A donor off centre in a square quantum well

An electron between hard walls at z = 0 and 0.5 has H = ½p² − 1/r, with r measured from z = 0.1875 on the axis, in effective atomic units. In the continuum, enclose E, the third level with L_z = 0, measured from 2π².

Bounds are rounded outwards (lower ones down, upper ones up), with the costs Δ rounded down, and θ and the lowest K up. Percentages come from the printed bounds, and the one after “at most” is rounded up.

With ρ the distance in the plane, 1/r ≤ 1/ρ gives the two-dimensional level n = 5/2, E ≥ −2/25.

Subband n is sin(nπz/0.5). The next six subbands, 2, 3, 4, 5, 6 and 7, cost 3, 8, 15, 24, 35 and 48 times 2π² more than the lowest, or at least Δ = 59.2, 157, 296, 473, 690 and 947. Hydrogen's ground state gives ⟨1/r⟩ ≤ √(2⟨K⟩) for the whole kinetic energy K. The ratio of that bound to K's excess over the threshold falls as K grows. So in the higher subbands it is greatest at their lowest K, about 79, where it's √158/59.2 ≤ θ = 0.22. So 0.78Δ is left after the attraction. Let V(ρ) be the elements of 1/r from the lowest subband, with V₁ the diagonal one. Keeping that subband alone, the planar well of depth V₁ bounds E from above. Completing a square with each higher subband's remaining cost gives the deeper well W = V₁ + ΣV²/(0.78Δ), which bounds it from below. The table shows three of the V. Its W sums five, unrounded, and charges the rest of the variance to the sixth Δ.
ρ | 1/ρ | V₁ | V to 2 | V to 3 | V to 4 | variance of 1/r | W | 1/ρ + 0.0001
0.02 | 50.0 | 17.4 | 7.5 | −4.6 | −7.1 | 170 | 19.1 | 50.0
0.04 | 25.0 | 12.9 | 4.4 | −2.8 | −3.4 | 43 | 13.5 | 25.0
0.1 | 10.0 | 7.60 | 1.5 | −1.0 | −0.62 | 3.6 | 7.65 | 10.0
0.2 | 5.00 | 4.49 | 0.40 | −0.31 | −0.069 | 0.26 | 4.49 | 5.00
0.5 | 2.00 | 1.96 | 0.040 | −0.033 | 7.2e-4 | 0.0027 | 1.96 | 2.00
1 | 1.00 | 0.994 | 0.0054 | −0.0046 | 3.4e-4 | 5.1e-5 | 0.994 | 1.00
2 | 0.500 | 0.499 | 7.0e-4 | −5.9e-4 | 5.3e-5 | 8.5e-7 | 0.499 | 0.500
5 | 0.200 | 0.200 | 4.5e-5 | −3.8e-5 | 3.6e-6 | 3.5e-9 | 0.200 | 0.200
10 | 0.100 | 0.100 | 5.6e-6 | −4.7e-6 | 4.5e-7 | 5.5e-11 | 0.100 | 0.100
30 | 0.0333 | 0.0333 | 2.1e-7 | −1.8e-7 | 1.7e-8 | <1e-13 | 0.0333 | 0.0334
The last column is proved to exceed W, so E ≥ −0.0001 − 1²/(2·2.5²) ≥ −0.0801, which gains nothing. The mean squared separation along z is 0.25·(19/192 − 0.5/π²) ≈ 0.01207, so far out V₁ ≈ 1/ρ − 0.00604/ρ³.

Fine staircases put V₁'s level between −0.073890 and −0.073816, so E ≤ −0.073816. All the V² add up to the variance of 1/r in the lowest subband, so W's sum can stop after a few terms, with the remainder charged to the next Δ:
terms | next Δ | lower | gap/binding | seconds
0 | 59.2 | −0.074295 | 0.65% | 0.6
1 | 157 | −0.074123 | 0.42% | 0.7
2 | 296 | −0.074085 | 0.36% | 0.7
3 | 473 | −0.074075 | 0.35% | 0.6
5 | 947 | −0.074068 | 0.34% | 0.6
So one subband misses at most 0.35% of the binding energy, which is taken at the upper bound. The staircases' own error is 29% of the last gap.

The one-subband state has ⟨ρ⟩ ≈ 10.3 and ⟨V₁⟩ ≈ 0.144, and ⟨V²⟩/Δ is 0.0060/59.2 ≈ 1.0e-4 for 2, 0.0025/157 ≈ 1.6e-5 for 3, 0.0040/296 ≈ 1.4e-5 for 4, 2.5e-4/473 ≈ 5.3e-7 for 5 and 9.3e-4/690 ≈ 1.3e-6 for 6 (uncertified).

Scaling the whole geometry, with each E measured from its own subband:
width | θ | lower | upper | gap/binding
0.15 | 0.064 | −0.0775165 | −0.0774586 | 0.075%
0.3 | 0.13 | −0.075796 | −0.075675 | 0.16%
0.4 | 0.18 | −0.074870 | −0.074690 | 0.24%
0.5 | 0.22 | −0.074068 | −0.073816 | 0.34%
0.6 | 0.26 | −0.073367 | −0.073026 | 0.47%